LiH³⁺ at a bond length of 2.5, 4pσ state: a lower bound for an excited state, by cutting at its nodes

An electron moves around two fixed nuclei on the z axis: A, of charge 3, at z = −1.25, and B, of charge 1, at z = 1.25. Its distances are a from A and b from B. In atomic units, without the constant Coulomb energy between A and B,
  H = −∇²/2 + V, with V = −3/a − 1/b.
Use the prolate spheroidal coordinates λ = 2(a + b)/5 and μ = 2(a − b)/5, and let p = λ² − μ², so that λ ≥ 1, −1 ≤ μ ≤ 1 and V = 8μ/(5p) − 16λ/(5p). The eigenfunctions with angular momentum 0 about the axis can be taken to be a function of λ times a function of μ. E is the energy of the one with two nodes in λ and one node in μ, named here by its united-atom limit. Numerically, E ≈ −0.470543 (computed). The task is to prove E ≥ −0.472 without a basis set.

On functions of λ and μ, 3.125p(H + 0.472) acts as the sum of
  L = −(λ² − 1)∂²/∂λ² − 2λ∂/∂λ + 1.475λ² − 10λ and
  M = −(1 − μ²)∂²/∂μ² + 2μ∂/∂μ + 5μ − 1.475μ².
Let F be L's eigenvalue with two nodes, and G be M's with one node. If −0.472 is replaced by a higher energy, F + G falls, because p > 0, and it vanishes at E. So the claim is that F + G ≥ 0. Numerically F ≈ −2.1143 and G ≈ 2.1583, so the two lower bounds can afford to lose 0.0440 between them.

To bound an eigenvalue with n nodes, cut the range at any n points. Vanishing there is n conditions, so by the min–max principle the eigenvalue is at least the lowest of the pieces' own lowest eigenvalues, for functions that vanish at the cuts. Nothing is lost if the cuts are at the true nodes. By Barta's inequality, a piece's lowest eigenvalue is at least the infimum of w = Lφ/φ, or Mφ/φ, for any smooth φ that is positive inside it. Take φ to be exp(−S) times a factor that vanishes at the cuts, with separate coefficients in S on each piece. Each round works on one variable, and first tries moving its cuts, if any are free to move. If there are none, or that wins back too little of the loss, it adds a term instead. The terms to try are drawn at random from a short list, with some constants sized from the computed mean of λ on its outermost piece. They are judged by the total over the pieces, since moving the cuts can share out a gain. Optimized values are only computed. The losses come from the printed numbers, as does the final percentage, which is rounded up.

A hydrogen-like 4p orbital with this energy has its radial nodes at r ≈ 1.42 and 3.72. At that distance from the axis in the midplane, λ = √(1 + 0.64r²), so first cut at λ = 1.5 and 3.1.
On 1 ≤ λ ≤ 1.5, with φ = (1.5 − λ) exp(−αλ),
  w = −α²(λ² − 1) + (2α − 10)λ + 1.475λ² − 2α(λ² − 1)/(1.5 − λ) + 2λ/(1.5 − λ).
The best choice is α ≈ 0.950, for which inf w ≈ −2.8.
On 1.5 ≤ λ ≤ 3.1, with φ = (3.1 − λ)(λ − 1.5) exp(−αλ),
  w = −α²(λ² − 1) + (2α − 10)λ + 1.475λ² − (2 + 9.2λ − 6λ²)/((3.1 − λ)(λ − 1.5)) + 2α(4.6 − 2λ)(λ² − 1)/((3.1 − λ)(λ − 1.5)).
The best choice is α ≈ 0.850, for which inf w ≈ −1.0.
On λ ≥ 3.1, with φ = (λ − 3.1) exp(−αλ),
  w = −α²(λ² − 1) + (2α − 10)λ + 1.475λ² + 2α(λ² − 1)/(λ − 3.1) − 2λ/(λ − 3.1).
The best choice is α ≈ 0.753, for which inf w ≈ −5.4.

First cut μ at the node of the united atom's spherical harmonic, μ = 0.
On −1 ≤ μ ≤ 0, with φ = −μ exp(−αμ),
  w = 2α(1 − μ²)/μ + 2 − α²(1 − μ²) + (5 − 2α)μ − 1.475μ².
The best choice is α ≈ 0.000, for which inf w ≈ −4.5.
On 0 ≤ μ ≤ 1, with φ = μ exp(−αμ),
  w = 2α(1 − μ²)/μ + 2 − α²(1 − μ²) + (5 − 2α)μ − 1.475μ².
The best choice is α ≈ 0.376, for which inf w ≈ 4.7.

Round 1. The bounds lose 3.3 on F and 6.7 on G, so work on G. The lowest piece is −1 ≤ μ ≤ 0. A piece's level rises as it shrinks, so adjust the cut numerically, towards equal bounds. Rounded, the new cut is at μ = −0.6746, and inf w on the pieces is 2.1418 and 2.1419.

Round 2. The bounds lose 3.3 on F and 0.017 on G, so work on F. The lowest piece is λ ≥ 3.1. A piece's level rises as it shrinks, so adjust the cuts numerically, towards equal bounds. Rounded, the new cuts are at λ = 1.53 and 3.38, and inf w on the pieces is −3.22, −3.14 and −3.22.

Round 3. The bounds lose 1.1 on F and 0.017 on G, so work on F. An attempt to move the cuts gains little. The piece whose bound is furthest below its own computed level is λ ≥ 3.38, where the best S is about 0.74λ, for which w is 62.5, 4.2, −3.1, 5.7 and 64.7 at λ = 3.5, 4, 5, 7.6 and 12.7. Try another term in S:
  term | inf w on each piece
  1/(5 + λ) | −3.04, −2.66, −1.00
  ln(5 + λ) | −3.04, −2.70, −2.02
  λ³ | −3.07, −2.83, −3.22
On the unbounded piece, λ² or λ³ would send w to −∞, so neither is ever used there, and the last entry in such a row is just the old bound.
Keep 1/(5 + λ), which has the highest total, so that S = αλ + β/(5 + λ).

Round 4. The bounds lose 0.93 on F and 0.017 on G, so work on F. The lowest piece is 1 ≤ λ ≤ 1.53. A piece's level rises as it shrinks, so adjust the cuts numerically, towards equal bounds. Rounded, the new cuts are at λ = 1.476 and 3.233, and inf w on the pieces is −2.346, −2.350 and −2.345.

Round 5. The bounds lose 0.24 on F and 0.017 on G, so work on F. An attempt to move the cuts gains little. The piece whose bound is furthest below its own computed level is λ ≥ 3.233, where the best S is about 1.177λ + 43.8/(5 + λ), for which w is 46.52, 0.23, −2.34, −0.82 and −0.20 at λ = 3.3, 3.8, 4.9, 7.5 and 12.6. Try another term in S:
  term | inf w on each piece
  λ³ | −2.344, −2.295, −2.345
  ln(1 + λ) | −2.344, −2.286, −2.337
  λ² | −2.344, −2.293, −2.345
  ln(λ) | −2.344, −2.291, −2.076
  1/λ | −2.344, −2.298, −1.649
Keep 1/λ, which has the highest total, so that S = αλ + β/(5 + λ) + γ/λ.

Round 6. The bounds lose 0.23 on F and 0.017 on G, so work on F. The lowest piece is 1 ≤ λ ≤ 1.476. A piece's level rises as it shrinks, so adjust the cuts numerically, towards equal bounds. Rounded, the new cuts are at λ = 1.461 and 3.1826, and inf w on the pieces is −2.1256, −2.1268 and −2.1260.

The bounds are now about −2.1268 and 2.1418, whose sum is safely positive. So it is enough to prove F ≥ −2.134 and G ≥ 2.134. On each piece, try subsets of the terms, and keep the fewest that leave room for rounding. Round their coefficients one at a time, optimizing the rest again. With these rounded coefficients, each piece's inequality is one for a polynomial on an interval, and is proved by Bernstein subdivision:
  1 ≤ λ ≤ 1.461: φ = (1.461 − λ) exp(−S) with S = 2.78λ + 63/(5 + λ) gives w ≥ −2.134
  1.461 ≤ λ ≤ 3.1826: φ = (3.1826 − λ)(λ − 1.461) exp(−S) with S = 1.204λ + 17.2/(5 + λ) + 0.18/λ gives w ≥ −2.134
  λ ≥ 3.1826: φ = (λ − 3.1826) exp(−S) with S = 1.1156λ + 19/(5 + λ) + 4.7/λ gives w ≥ −2.134
  −1 ≤ μ ≤ −0.6746: φ = (−0.6746 − μ) exp(−S) with S = 1.236μ gives w ≥ 2.134
  −0.6746 ≤ μ ≤ 1: φ = (0.6746 + μ) exp(−S) with S = 1.25μ gives w ≥ 2.134
Hence F + G ≥ 0, and E ≥ −0.472, which is within 0.31% of the computed E.